How heavy must a charge −0.4 be to bind to a hydrogen atom?

In atomic units and in the continuum, two distinguishable particles around a fixed centre 3 have H = p₁²/2 + p₂²/(2m) − 1/r₁₃ − 0.4/r₂₃ + 0.4/r₁₂. Bound m*, the infimum of the masses m for which H has a level below its continuum.

Final and intermediate bounds are rounded outwards (lower ones down, upper ones up), with their coefficients rounded in the safe direction. Gaps come from the printed bounds.

1. Projection. For m ≤ 75/16 the threshold is −1/2, and states with particle 1 outside e^(−r) have at least −1/8 − 0.08m ≥ −1/2. With P the projector on that orbital, 1/r₁₂ ≥ P/√(r² + 1.74²), where r = r₂₃, by Cauchy–Schwarz and ⟨r₁₃²⟩ = 3 ≤ 1.74². So nothing binds unless particle 2 binds in −W, with rW = 0.4(1 − u/√(1 + u²)) and u = r/1.74.

2. Hardy. Nothing binds if r²W ≤ 1/(8m). The slope of u²/√(1 + u²) is u(u² + 2)/(1 + u²)^(3/2), which rises until u = √2 and then stays above 1. The maximum of u − u²/√(1 + u²) lies at or below u = 0.79, since 0.79·2.6241/1.6241^(3/2) ≥ 1. There it equals u²/(1 + u²)^(3/2), which increases up to √2. So it's at most 0.79²/1.6241^(3/2) ≤ 0.302, and m* ≥ 1/(8·0.4·1.74·0.302) ≥ 0.594.

3. Bargmann. Binding needs 2m∫rW₊dr > 1. The integral is 0.4·1.74·[u − √(1 + u²)] between 0 and ∞, or 0.696, so m* ≥ 1/(2·0.696) = 125/174 ≥ 0.718.

4. Glaser, Grosse, Martin and Thirring. Binding needs 6m²∫r³W₊²dr ≥ 1. Here ∫u(1 − u/√(1 + u²))₊²du = ln(2) − 1/2 ≤ 0.194, so m* ≥ 1/(0.4·1.74·√(6·0.194)) ≥ 1.331.

5. Binding at m = 2.8. The two atoms now lie at −1/2 and −0.224, and E is the bottom of H's spectrum. Any state's mean energy bounds E from above. Put r₁₂ = x + y, r₁₃ = x + z, r₂₃ = y + z, with volume r₁₂r₁₃r₂₃ dx dy dz. For the weight exp(−αx − βy − γz), let Π = αβγ. In units of 1/Π³, the overlap (the integral of 1) is 2(α + β + γ)(αβ + αγ + βγ) − 4Π, and the integral of 1/r₁₂ is 2α²β² + (α + β + γ)Π. By parts, ψ = e^(−F) has ⟨p²⟩ = ⟨∇²F⟩/2. Between two exponentials with exponents a, b and a′, b′ at a particle, its p² gives (a + b)(a′ + b′) − (ab′ + a′b)(1 − cos θ), with θ the angle there, and the integral of 1 − cos θ₁ is 4α²(β + γ). Take ψ = φ + χ/2, with φ = exp(r₁₂ − 3r₁₃ − 4r₂₃) and χ = exp(−3r₁₃ − r₂₃).
φ² has (α, β, γ) = (4, 6, 14), Π = 336 and overlap 2·24·164 − 4·336 = 6528. 1/r₁₂ gives 2·24² + 8064 = 9216, 1/r₁₃ gives 2·56² + 8064 = 14336 and 1/r₂₃ gives 2·84² + 8064 = 22176.
Then p₁² gives −9216 + 3·14336 = 33792 and p₂² gives −9216 + 4·22176 = 79488. The kinetic energy is (1/2)·33792 + (5/28)·79488 = 217632/7 and the net attraction is −0.4·9216 + 14336 + 0.4·22176 = 19520.
φχ has (α, β, γ) = (5, 4, 11), Π = 220 and overlap 2·20·119 − 4·220 = 3880. 1/r₁₂ gives 2·20² + 4400 = 5200, 1/r₁₃ gives 2·55² + 4400 = 10450 and 1/r₂₃ gives 2·44² + 4400 = 8272. The three 1 − cos θ give 1500, 1024 and 4356.
Then p₁² gives 6·3880 + 3·1500 = 27780 and p₂² gives 3·3880 + 1024 = 12664. The kinetic energy is (1/2)·27780 + (5/28)·12664 = 113060/7 and the net attraction is −0.4·5200 + 10450 + 0.4·8272 = 11678.8.
χ² has (α, β, γ) = (6, 2, 8), Π = 96 and overlap 2·16·76 − 4·96 = 2048. 1/r₁₂ gives 2·12² + 1536 = 1824, 1/r₁₃ gives 2·48² + 1536 = 6144 and 1/r₂₃ gives 2·16² + 1536 = 2048.
Then p₁² gives 3·6144 = 18432 and p₂² gives 2048. The kinetic energy is (1/2)·18432 + (5/28)·2048 = 67072/7 and the net attraction is −0.4·1824 + 6144 + 0.4·2048 = 6233.6.
Relative to φ², the other two have the weights (84/55)³ ≈ 3.562458 and (1/4)·(7/2)³ = 343/32. The sums are about 42302.34 for the norm, 191333.1 for the kinetic energy and 127941.6 for the attraction.
Multiplying the exponents by λ gives ⟨H⟩ ≤ 4.52300λ² − 3.02445λ. At λ ≈ 0.3343, E ≤ −3.02445²/(4·4.52300) ≤ −0.50559. That is below −1/2.

Result: 1.331 ≤ m* ≤ 2.8. Relative to the mass at which the two atoms are degenerate, 25/4, the gaps are 35.3% (Hardy), 33.3% (Bargmann) and 23.5% (squared potential).

Second case. Two distinguishable particles around a fixed centre 3 have H = p₁²/2 + p₂²/(2m) − 1/r₁₃ − 1/(2r₂₃) + 1/(2r₁₂).

1. Projection. For m ≤ 3 the threshold is −1/2, and states with particle 1 outside e^(−r) have at least −1/8 − m/8 ≥ −1/2. With P the projector on that orbital, 1/r₁₂ ≥ P/√(r² + 1.74²), where r = r₂₃, by Cauchy–Schwarz and ⟨r₁₃²⟩ = 3 ≤ 1.74². So nothing binds unless particle 2 binds in −W, with rW = (1/2)(1 − u/√(1 + u²)) and u = r/1.74.

2. Hardy. Nothing binds if r²W ≤ 1/(8m). The maximum of u − u²/√(1 + u²) lies at or below u = 0.79, since 0.79·2.6241/1.6241^(3/2) ≥ 1. There it equals u²/(1 + u²)^(3/2), which increases up to √2. So it's at most 0.79²/1.6241^(3/2) ≤ 0.302, and m* ≥ 1/(8·(1/2)·1.74·0.302) ≥ 0.475.

3. Bargmann. Binding needs 2m∫rW₊dr > 1. The integral is (1/2)·1.74·[u − √(1 + u²)] between 0 and ∞, or 0.87, so m* ≥ 1/(2·0.87) = 50/87 ≥ 0.574.

4. Glaser, Grosse, Martin and Thirring. Binding needs 6m²∫r³W₊²dr ≥ 1. Here ∫u(1 − u/√(1 + u²))₊²du = ln(2) − 1/2 ≤ 0.194, so m* ≥ 1/((1/2)·1.74·√(6·0.194)) ≥ 1.065.

5. Binding at m = 2. The two atoms now lie at −1/2 and −1/4, and E is the bottom of H's spectrum. Take ψ = φ + χ/3, with φ = exp(2r₁₂ − 6r₁₃ − 7r₂₃) and χ = exp(−6r₁₃ − r₂₃).
φ² has (α, β, γ) = (8, 10, 26), Π = 2080 and overlap 2·44·548 − 4·2080 = 39904. 1/r₁₂ gives 2·80² + 91520 = 104320, 1/r₁₃ gives 2·208² + 91520 = 178048 and 1/r₂₃ gives 2·260² + 91520 = 226720.
Then p₁² gives −2·104320 + 6·178048 = 859648 and p₂² gives −2·104320 + 7·226720 = 1378400. The kinetic energy is (1/2)·859648 + (1/4)·1378400 = 774424 and the net attraction is −(1/2)·104320 + 178048 + (1/2)·226720 = 239248.
φχ has (α, β, γ) = (10, 6, 20), Π = 1200 and overlap 2·36·380 − 4·1200 = 22560. 1/r₁₂ gives 2·60² + 43200 = 50400, 1/r₁₃ gives 2·200² + 43200 = 123200 and 1/r₂₃ gives 2·120² + 43200 = 72000. The three 1 − cos θ give 10400, 4320 and 25600.
Then p₁² gives 24·22560 + 12·10400 = 666240 and p₂² gives 5·22560 + 2·4320 = 121440. The kinetic energy is (1/2)·666240 + (1/4)·121440 = 363480 and the net attraction is −(1/2)·50400 + 123200 + (1/2)·72000 = 134000.
χ² has (α, β, γ) = (12, 2, 14), Π = 336 and overlap 2·28·220 − 4·336 = 10976. 1/r₁₂ gives 2·24² + 9408 = 10560, 1/r₁₃ gives 2·168² + 9408 = 65856 and 1/r₂₃ gives 2·28² + 9408 = 10976.
Then p₁² gives 6·65856 = 395136 and p₂² gives 10976. The kinetic energy is (1/2)·395136 + (1/4)·10976 = 200312 and the net attraction is −(1/2)·10560 + 65856 + (1/2)·10976 = 66064.
Relative to φ², the other two have the weights (2/3)·(26/15)³ ≈ 3.4718025 and (1/9)·(130/21)³ ≈ 26.359044. The sums are about 407544.7 for the norm, 7316388 for the kinetic energy and 2445853 for the attraction.
Multiplying the exponents by λ gives ⟨H⟩ ≤ 17.9524λ² − 6.00143λ. At λ ≈ 0.1671, E ≤ −6.00143²/(4·17.9524) ≤ −0.50156. That is below −1/2.

Result: 1.065 ≤ m* ≤ 2. Relative to the mass at which the two atoms are degenerate, 4, the gaps are 38.1% (Hardy), 35.65% (Bargmann) and 23.4% (squared potential).